The mixture A₃B₃C in a one-dimensional trap, with contact forces

Three bosons A of mass 1, three bosons B of mass 4 and one particle C of mass 2 move in ℝ, each with p²/2m + ½mx² (ħ = ω = 1). A pair at distance r has V = 0.25δ(r) for AA, V = δ(r) for AB, V = −0.5δ(r) for AC, V = −0.5δ(r) for BB and V = −0.5δ(r) for BC. E is the ground-state energy.

Bounds, including those on the pairs' levels, are rounded outwards (lower ones down, upper ones up). The gap and percentages come from the printed numbers.

The total mass is 3 + 12 + 2 = 17. Post's identity makes H − 1/2 a sum of pair terms ½wp² + ½kr² + V, with k = mm′/17 and w = (m + m′)²/(17mm′). For gδ(r) the lowest level is η√(wk), where 2Γ(¾ − η/2)/Γ(¼ − η/2) = −γ and γ = g/(w³k)^¼.
pair | number | k | w | √(wk) | γ | η | level ≥
AA | 3 | 1/17 | 4/17 | 0.1176 | 1.503 | 1.0044 | 0.1181
AB | 9 | 4/17 | 25/68 | 0.29412 | 3.041 | 1.19209 | 0.3506
AC | 3 | 2/17 | 9/34 | 0.17647 | −2.313407 | −2.63150 | −0.4644
BB | 3 | 16/17 | 4/17 | 0.4706 | −1.5026 | −1.0369 | −0.4880
BC | 3 | 8/17 | 9/34 | 0.3529 | −1.6358 | −1.2573 | −0.4438
So E ≥ 0.5 + 3 × 0.1181 + 9 × 0.3506 − 3 × 0.4644 − 3 × 0.4880 − 3 × 0.4438 = −0.1789.

The internal kinetic energy of A₃ and B₃ can be reshared, since any normalized mix of pᵢ − P/N, pⱼ − P′/N′ and two species' relative momentum is conjugate to r, with P and P′ their total momenta. A share s from N bosons of total mass M gives like pairs w = 4s/M, and n unlike pairs √w = Σ√(s(N − 1)²/Mn) + √((M + M′)²/17MM′n). A gives 0.082 (was 3/17) to AA, 0.478 (was 12/17) to AB and 0.44 (was 2/17) to AC; B gives 0.035 (was 3/17) to AB, 0.788 (was 12/17) to BB and 0.177 (was 2/17) to BC (50 ms to optimize).
pair | w, rounded down | √(wk) | γ | η | level ≥
AA | 0.082 × 4/3 ≥ 0.10933 | 0.08019 | 2.670 | 1.1601 | 0.0930
AB | [√(0.478 × 4/27) + √(0.035 × 1/27) + √(25/612)]² ≥ 0.25424 | 0.2446 | 4.010 | 1.2537 | 0.3066
AC | [√(0.44 × 4/9) + √(25/306)]² ≥ 0.53005 | 0.24972 | −1.37432 | −0.83941 | −0.2097
BB | 0.788 × 1/3 ≥ 0.26266 | 0.4972 | −1.3836 | −0.8532 | −0.4243
BC | [√(0.177 × 1/9) + √(49/306)]² ≥ 0.29203 | 0.37071 | −1.519634 | −1.06418 | −0.3946
Now E ≥ 0.5 + 3 × 0.0930 + 9 × 0.3066 − 3 × 0.2097 − 3 × 0.4243 − 3 × 0.3946 = 0.4526.

From above take exp(−½Σar²), with a = 0.048 for AA, 0.068 for AB, 0.12 for AC, 2.9 for BB and 1.5 for BC. A pair has ⟨r²⟩ = (1/2)R and ⟨δ⟩ = 1/√(πR), where R is its resistance in a network of conductances a. Modes within A have stiffness 3 × 0.048 + 3 × 0.068 + 1 × 0.12 = 0.468 and within B have stiffness 3 × 0.068 + 3 × 2.9 + 1 × 1.5 = 10.404. Energies are rounded up.
pair | R | (1/4)a(1/m + 1/m′) | (1/4)kR | ⟨V⟩ | all such pairs
AA | 2/0.468 ≈ 4.274 | 0.0240 | 0.0629 | 0.0683 | 0.4656
AB | (2/3)/0.468 + (2/3)/10.404 + 1/0.9453 ≈ 2.546 | 0.0213 | 0.1498 | 0.3536 | 4.7223
AC | (2/3)/0.468 + 1/0.8987 ≈ 2.537 | 0.0450 | 0.0747 | −0.1771 | −0.1722
BB | 2/10.404 ≈ 0.192234 | 0.3625 | 0.0453 | −0.6433 | −0.7065
BC | (2/3)/10.404 + 1/4.727 ≈ 0.2756 | 0.2813 | 0.0325 | −0.5373 | −0.6705
With the centre of mass, E ≤ 4.1387.

So 0.4526 ≤ E ≤ 4.1387. The gap 3.6861 is 49% of the trial state's Σ|⟨V⟩| = 7.46, and resharing closed 15% of Post's. Gaussians of the unrounded widths overshoot the reshared levels by totals of 0.1338 for AA, 1.9958 for AB, 0.4786 for AC, 0.5037 for BB and 0.4640 for BC, leaving 0.1102 for the trial state's extra kinetic energy and rounding. Whether E is above the free 3.5 stays open.

Changing only AB gives:
V for AB | A's share to AB | Post | reshared | upper
−δ(r) | 0.88 | −15.505 | −13.845 | −7.773
0.5δ(r) | 0.389 | −0.668 | 0.099 | 2.411
2δ(r) | 0.541 | 0.182 | 0.715 | 6.960